Bosons with frustrated hopping on the zigzag chain at fixed chemical potential: moment bootstrap

Each site of the infinite zigzag chain (short bonds join i to i + 1, and long bonds i to i + 2) holds any number of bosons, n = b†b. A site has 2 short bonds and 2 long bonds.
H = Σ_short (b_i†b_j + h.c.) + ½ Σ_long (b_i†b_j + h.c.) + (3/2) Σ n_i(n_i − 1) − (5/2) Σ n_i.
Bound e, the lowest energy per site over all particle numbers.

Bounds and proved ranges are rounded outwards (lower ends down, upper ends up). Gaps come from the rounded bounds.

For a first lower bound, dropping (b_i + b_j)†(b_i + b_j) ≥ 0 from every bond leaves (3/2)n(n − 1) − (11/2)n on each site. For n = 0, 1, 2, … this convex function starts 0, −11/2, −8, −15/2, −4, so e ≥ −8.

Trial states give the upper bounds −3.689 from a mean-field product with ⟨n⟩ = 1.66 and |⟨b⟩| = 1.16; −3.751 from a product of clusters of 3 sites; −3.689, −3.777, −3.815 and −3.823 from matrix-product states of bond dimension 2, 4, 8 and 12.

The bootstrap works with the moments of a large periodic lattice's ground state, which stays a ground state when averaged over the space group, complex conjugation and the global phase. Let 1 be a neighbour of site 0 across a short bond and 2 be a neighbour across a long bond, and average over the choices. Then
e = −(5/2)⟨n⟩ + (3/2)⟨b†²b²⟩ + 2⟨b₀†b₁⟩ + ⟨b₀†b₂⟩.
Minimizing this under constraints that the ground state obeys gives a lower bound. For any operators O, the matrix ⟨O†O′⟩ is positive (positivity), and ⟨[H, O]⟩ = 0 (stationarity). As no O can lower the energy, the matrix G(O, O′) = ½⟨O†[H, O′] + O′†[H, O]⟩ is positive too (stability). For example,
G(b, b) = (5/2)⟨n⟩ − 3⟨b†²b²⟩ − 2⟨b₀†b₁⟩ − ⟨b₀†b₂⟩
G(b†, b†) = −5/2 + (7/2)⟨n⟩ + 3⟨b†²b²⟩ + 2⟨b₀†b₁⟩ + ⟨b₀†b₂⟩
G(n, n) = −2⟨b₀†b₁⟩ − ⟨b₀†b₂⟩
G(b², b²) = 2⟨b†²b²⟩ − 6⟨b†³b³⟩ − 4⟨b₀†²b₀b₁⟩ − 2⟨b₀†²b₀b₂⟩
G(b†b², b†b²) = −½⟨b†²b²⟩ − (13/2)⟨b†³b³⟩ − 3⟨b†⁴b⁴⟩ − 4⟨b₀†²b₀b₁⟩ − 2⟨b₀†²b₀b₂⟩ − 2⟨b₀†³b₀²b₁⟩ − ⟨b₀†³b₀²b₂⟩
G(b†², b†²) = −4 + 28⟨n⟩ + 34⟨b†²b²⟩ + 6⟨b†³b³⟩ + 8⟨b₀†b₁⟩ + 4⟨b₀†b₂⟩ + 4⟨b₀†²b₀b₁⟩ + 2⟨b₀†²b₀b₂⟩
G(b, b†b²) = −½⟨b†²b²⟩ − 3⟨b†³b³⟩ − 2⟨b₀†²b₀b₁⟩ − ⟨b₀†²b₀b₂⟩

The first rung is positivity for the operators 1, b₀², b₀³, and b, b† and n on site 0 and its 4 neighbours. Later rungs add stationarity and stability, which grow with the moments in use, and these groups of operators with their adjoints (not counting any that the first rung has):
hops (8 operators): b_i†b_j, n_j on bonds at site 0
far (48 operators): b within seven steps
two-step (20 operators): b_i†b_k for two-step paths that contain site 0, other than the hops
cubics (42 operators): b_i, n_i b_i, n_i b_j, b_i†b_j² on the hops' bonds
pairs (17 operators): b_i², b_i b_j there
quartics (25 operators): b_i†²b_i², b_i†²b_i b_j, n_i n_j there
integers: ⟨O†(n₀ − m)(n₀ − m − 1)O′⟩ is positive, for m = 0…3 and O of degree 2 or less
Each dual certificate is checked in interval arithmetic. Its residual is controlled by a priori bounds ⟨b†ᵏbᵏ⟩ ≤ 2.9, 5.2, 8.2, 13, … for k = 1, 2, …, which follow from G(bᵏ, bᵏ) ≥ 0.

Each row keeps the earlier constraints. Where there was a choice, the first column shows the gap that each candidate would leave, and the best was taken. Gaps to −3.823 are relative to the size of the best trial state's hopping energy, which is 2.08.
gap if added | added | moments | largest matrix | e ≥ | gap | seconds (other candidates excluded)
– | first rung | 11 | 6 | −5.042 | 59% | 0.02
– | stationarity and stability | 17 | 6 | −5.042 | 59% | 0.02
hops 26%, far 59%, two-step 37%, cubics 35%, pairs 59%, quartics 51%, integers 57% | hops | 84 | 14 | −4.358 | 26% | 0.06
far 26%, two-step 16%, cubics 22%, pairs 25%, quartics 19%, integers 26% | two-step | 179 | 34 | −4.153 | 16% | 0.2
far 16%, cubics 13%, pairs 14%, quartics 9.7%, integers 16% | quartics | 407 | 59 | −4.025 | 9.7% | 0.5
far 9.7%, cubics 8.5%, pairs 9.6%, integers 9.5% | cubics | 589 | 59 | −3.999 | 8.5% | 1
far 7.6%, pairs 8.5%, integers 8.1% | far | 1170 | 59 | −3.982 | 7.6% | 5
pairs 7.6%, integers 7.4% | integers | 1191 | 59 | −3.976 | 7.4% | 6
– | pairs | 1191 | 59 | −3.976 | 7.4% | 6
The last rung has 175 stationarity equations. Its gap is 16% without stability, 13% without two-step, 13%* without quartics, 12% without hops, 9.2% without cubics, 8.1% without far, 7.9% without stationarity, 7.6% without integers and still 7.4% without pairs. An asterisk means that the solver stalled short of the optimum, and the entry is the best that was certified with those constraints or some of them.

Some optimal moments of the first and last rungs follow. They are uncertified, and quantities at an optimum use their unrounded values. Extremizing a moment on the last rung, with the energy held below the best trial state's, proves a range for it. A dash marks a first-rung moment that isn't in e, or a range that wasn't calculated.
moment | first rung | last rung | proved range
⟨n⟩ | 1.83 | 1.70 | 1.42 to 1.94
⟨b†²b²⟩ | 1.53 | 1.58 | 0.96 to 2.21
⟨b₀†b₁⟩ | −0.92 | −0.74 | −1.11 to −0.39
⟨b₀†b₂⟩ | −0.917 | −0.636 | –
⟨n₀n₁⟩ | – | 2.777 | –
⟨b†³b³⟩ | – | 0.547 | –
At the last optimum, G(b, b†b²)² ≤ G(b, b) G(b†b², b†b²) reads 0.233² ≤ 1.60 × 1.91. The density is strictly between 1 and 2, which excludes a Mott insulator of integer filling. In all, −3.976 ≤ e ≤ −3.823. Fitted to the last rung's moments, the operator A ≈ b₀ + 0.35n₀b₀ + 0.62 Σ_short b_j + 0.58 Σ_long b_j − 0.093n₀ Σ_short b_j − 0.19n₀ Σ_long b_j + 0.44 Σ_short n_j b_j + 0.12 Σ_long n_j b_j has ⟨A†A⟩ = 0.066 before rounding, against 1.7 for its first term alone, so its square is a nearly tight constraint.

With stationarity, stability, hops, two-step and quartics added, at other chemical potentials:
coefficient of Σ n | e ≥ | trial state's e | ⟨n⟩
−1 | −1.88 | −1.73 | 0.85 to 1.43
−7/4 | −2.85 | −2.66 | 1.09 to 1.72
−13/4 | −5.40 | −5.18 | 1.61 to 2.24
−4 | −6.97 | −6.73 | 1.86 to 2.49